40 bosons on Haldane's sphere at 2l = 5 with V₀ repulsion

N = 40 bosons share the 6 orbitals of one Landau level on a sphere, a finite shell with l = 5/2. That is one flux quantum below the value 2l = (1/5) N − 2 of the Read–Rezayi ν = 5 state. With n_m the number of pairs of angular momentum 2l − m (m even), and Haldane's pseudopotentials V_m as coefficients,
H = n₀.
Bound the ground-state energy E.

After allowing for any numerical error, bounds are rounded outwards (lower ones down, upper ones up), and the certificate's constant down. Gaps come from the printed numbers.

The 3 numbers n_m ≥ 0 sum to 780. Spread evenly over the pair states they give 408.57, the mean energy of all 1,221,759 states. The occupations 14 0 0 0 26 0 of the L_z orbitals give E ≤ 288.89. An unrestricted condensate (30 ms) gives E ≤ 294.05. The best vector in 17,053 occupation states (1 s) gives E ≤ 277.01. Gaps to the best upper bound are given as shares of the 131.56 gained below that mean.

Minimizing ⟨H⟩ over mean n_m, under conditions that every state obeys, bounds E from below. The rank-k density multipole has the square G_k = 40 + 2 Σ R_k(m) n_m ≥ 0, where the 6j symbol in R_k(m) = 6(−1)^m{5/2 5/2 5−m; 5/2 5/2 k} makes it a polynomial in x = (5 − m)(6 − m)/17.5 − 1: R₁ = x, R₂ = (105 x² + 6 x − 35)/64.
With G₁ alone, the minimum 218.88 has n₀ = 1970/9 and n₂ = 5050/9, where R₁ ≈ 0.714, −0.314 and G₁ = 0. Dually, with rounded multipliers, every V_m ≥ 0.3055 + 0.9722 R₁, and Σ R_k n_m ≥ −20, so E ≥ 780·0.3055 − 20·0.9722 ≥ 218.84.
With G₁ and G₂ alone, the minimum 268.62 has n₀ ≈ 268.62, n₂ ≈ 421.85 and n₄ ≈ 89.52, where R₂ ≈ 0.357, −0.414, 0.657 and G₁ = G₂ = 0. Dually, again with rounded multipliers, every V_m ≥ 0.3716 + 0.6944 R₁ + 0.3704 R₂, so E ≥ 780·0.3716 − 20·1.0648 ≥ 268.55.
Each row gives the bound, and the multipole that its minimum violates most, both from unrounded n_m.
conditions | E ≥ | gap | worst multipole | time
G_k, k ≤ 1 | 218.88 | 44% | G₂ = −269 | <1 ms
G_k, k ≤ 2 | 268.62 | 6.4% | all ≥ 0 | <1 ms

A rounded certificate for the full linear program subtracts
0.347 G₁ + 0.185 G₂
from H, leaving the constant −21.28000 and pair energies ≥ 0.37140. So E ≥ 780·0.37140 − 21.28000 ≥ 268.41. The best trial state's excess of 8.60 over that sits, by unrounded values, in G₂ (97%), with the other 3% in smaller terms. The unrounded certificate, which isn't printed, proves the stronger 268.62.

In all, 268.62 ≤ E ≤ 277.01, with the lower bound from the unrounded certificate.

The mean n_m at each optimum, and the structure factor from all the unrounded n_m (uncertified):
m | x | spread evenly | linear program | best trial
0 | 0.71 | 408.57 | 268.62 | 277.00
2 | −0.31 | 260.00 | 421.85 | 398.39
4 | −0.89 | 111.43 | 89.52 | 104.61
G_k/40 for k = 1, …, 5, linear program: 0, 0, 9.13, 10.22, 6.74.
Best trial: 0.00, 1.13, 8.50, 9.59, 7.14.

With the same H and other fluxes:
2l | E ≥ | E ≤
3 | 414.00 | 414.01
4 | 317.14 | 317.58
5 | 268.62 | 277.01
6 | 221.29 | 225.57
The cusp E(4) + E(6) − 2E(5) lies between −15.59 and 5.91, which leaves its sign open.